Building a superpotential for a potential that changes its power, one function at a time

In the continuum in three dimensions, H = −∇² + V(r) (ħ = 1, mass ½), with V(r) = 30√(1 + r). Bound the lowest level E with ℓ = 0 and with ℓ = 1 by factorizing H. Errors are relative to the kinetic energy.

Bounds are rounded outwards (lower ones down, upper ones up). Errors come from the printed numbers, unless stated otherwise.

For ℓ = 0 and any φ(r), let A = d/dr − 1/r + φ. On reduced radial functions H = A†A + L, where L = V + φ′ + 2φ/r − φ², so E ≥ inf L (Barta), as A†A ≥ 0. If the solution of Au = 0 has a finite norm and energy, it gives the upper bound ⟨L⟩. Maximizing inf L is a convex problem. Of 27 candidate terms, each step adds the one that does best and can be rounded and proved in interval arithmetic, with near ties going to the shorter formula. A few of the others, picked by rank, are compared with it, using unrounded and uncertified optima. The tables give each step's bounds, L at a few radii, and the time to round and prove the lower bound. Errors are measured from the middle of the node count's interval.

1. Alone, r e^(−0.5r) leaves an error of 11%. Using r/√(0.25 + r²) instead would make it 2.3 times as large, and using r/(1 + r²) instead would make it 2.3 times as large. With φ = 4.14r e^(−0.5r), L = 30√(1 + r) + 12.42e^(−0.5r) − 2.07r e^(−0.5r) − 17.1396r²e^(−r) ≥ 42.39, tightest at r ≈ 0 and 1.0.
2. Adding e^(−5r) removes 66% of the error. That gain would be 99% as large with r e^(−25r²), 96% with 1/√r and 93% with r/(0.04 + r²). With φ = 3.87r e^(−0.5r) + 0.12e^(−5r), L = 30√(1 + r) + 11.61e^(−0.5r) − 1.935r e^(−0.5r) − 14.9769r²e^(−r) + 0.24e^(−5r)/r − 0.6e^(−5r) − 0.9288r e^(−5.5r) − 0.0144e^(−10r) ≥ 42.67, tightest at r ≈ 0.23 and 0.77.
3. Adding r e^(−r²) removes 37% of the error. That gain would be 74% as large with r/(1 + r²), 12% with e^(−r) and under 1% with 1/r. With φ = 4.2r e^(−0.5r) + 0.2e^(−5r) − 0.294r e^(−r²), L = 30√(1 + r) + 12.6e^(−0.5r) − 2.1r e^(−0.5r) − 17.64r²e^(−r) + 0.4e^(−5r)/r − e^(−5r) − 1.68r e^(−5.5r) − 0.882e^(−r²) + 0.588r²e^(−r²) + 2.4696r²e^(−r(0.5 + r)) − 0.04e^(−10r) + 0.1176r e^(−r(5 + r)) − 0.086436r²e^(−2r²) ≥ 42.724, tightest at r ≈ 0.29 and 0.96.
4. Adding r e^(−0.25r²) removes 85% of the error. That gain would be 84% as large with r/(4 + r²). With φ = 5.8r e^(−0.5r) + 0.01e^(−5r) − 0.553r e^(−r²) − 1.084r e^(−0.25r²), φ′ = 2.9(2 − r)e^(−0.5r) − 0.05e^(−5r) + 0.553(2r² − 1)e^(−r²) + 0.542(r² − 2)e^(−0.25r²) and L ≥ 42.802, tightest at r ≈ 0.12, 0.56 and 1.1.
5. Adding r e^(−4r²) removes 77% of the error. That gain would be 99% as large with r/√(0.25 + r²). With φ = 6.8r e^(−0.5r) + 0.0005e^(−5r) − 0.575r e^(−r²) − 1.838r e^(−0.25r²) − 0.1354r e^(−4r²), φ′ = 3.4(2 − r)e^(−0.5r) − 0.0025e^(−5r) + 0.575(2r² − 1)e^(−r²) + 0.919(r² − 2)e^(−0.25r²) + 0.1354(8r² − 1)e^(−4r²) and L ≥ 42.8127, tightest at r ≈ 0.40 and 0.80.

A validated node count gives 42.81587 < E < 42.81588, with a kinetic energy near 3.90.
step | lower | error | upper | error | L(0.1) | L(0.37) | L(0.66) | L(1) | L(2) | time
1 | 42.39 | 11% | u ∉ L² | – | 42.93 | 43.18 | 42.74 | 42.40 | 45.73 | 20 ms
2 | 42.67 | 3.7% | u ∉ L² | – | 43.22 | 42.71 | 42.68 | 42.78 | 46.70 | 40 ms
3 | 42.724 | 2.4% | u ∉ L² | – | 43.960 | 42.746 | 42.780 | 42.726 | 45.596 | 50 ms
4 | 42.802 | 0.36% | u ∉ L² | – | 42.805 | 42.812 | 42.804 | 42.805 | 43.981 | 70 ms
5 | 42.8127 | 0.081% | u ∉ L² | – | 42.8280 | 42.8130 | 42.8137 | 42.8144 | 43.166 | 0.1 s

Refitting without one term multiplies the final unrounded error by 28 (r e^(−0.5r)), 1.3 (e^(−5r)), 46 (r e^(−r²)), 10 (r e^(−0.25r²)) and 4.4 (r e^(−4r²)). At step 4 the dual optimum (uncertified), the lowest-energy distribution that these terms can't rule out, puts probabilities 0.05, 0.63 and 0.32 at r ≈ 0.138, 0.527 and 1.12. Its ⟨r⟩ ≈ 0.697 and ⟨V⟩ ≈ 38.9 compare with the true 0.697 and 38.9.

For ℓ = 1, L = V + φ′ + 4φ/r − φ².

1. Alone, r e^(−0.5r) leaves an error of 7.6%. Using r/√(0.25 + r²) instead would make it 2.7 times as large, and using r e^(−0.25r²) instead would make it 3.3 times as large. With φ = 3.6r e^(−0.5r), L = 30√(1 + r) + 18e^(−0.5r) − 1.8r e^(−0.5r) − 12.96r²e^(−r) ≥ 47.48, tightest at r ≈ 1.0.
2. Adding r/√(25 + r²) removes 27% of the error. That gain would be 93% as large with r e^(−0.2r). With φ = 3.2r e^(−0.5r) + 1.6r/√(25 + r²), L = 30√(1 + r) + 8/√(25 + r²) + 16e^(−0.5r) − 1.6r e^(−0.5r) − 2.56r²/(25 + r²) − 10.24r²e^(−0.5r)/√(25 + r²) − 1.6r²/(25 + r²)^(3/2) − 10.24r²e^(−r) ≥ 47.59, tightest at r ≈ 0 and 1.1. Here u = r² exp(−1.6√(25 + r²) + 12.8e^(−0.5r) + 6.4r e^(−0.5r)).
3. Adding r e^(−2r) removes 99% of the error. That gain would be 95% as large with r/√(0.04 + r²). With φ = 1.55r e^(−0.5r) + 6.127r/√(25 + r²) + 0.801r e^(−2r), φ′ = 0.775(2 − r)e^(−0.5r) + 153.175/(25 + r²)^(3/2) + 0.801(1 − 2r)e^(−2r) and L ≥ 47.8787, tightest at r ≈ 0.76 and 1.5.

A validated node count gives 47.8828190 < E < 47.8828191, with a kinetic energy near 5.31.
step | lower | error | upper | error | L(0.3) | L(0.66) | L(1) | L(1.4) | L(2) | time
1 | 47.48 | 7.6% | u ∉ L² | – | 48.37 | 47.82 | 47.48 | 47.90 | 50.24 | 10 ms
2 | 47.59 | 5.5% | 47.908 | 0.47% | 48.31 | 47.99 | 47.63 | 47.77 | 49.42 | 40 ms
3 | 47.8787 | 0.078% | 47.882836 | 0.00032% | 47.9132 | 47.8798 | 47.8809 | 47.8793 | 47.9189 | 70 ms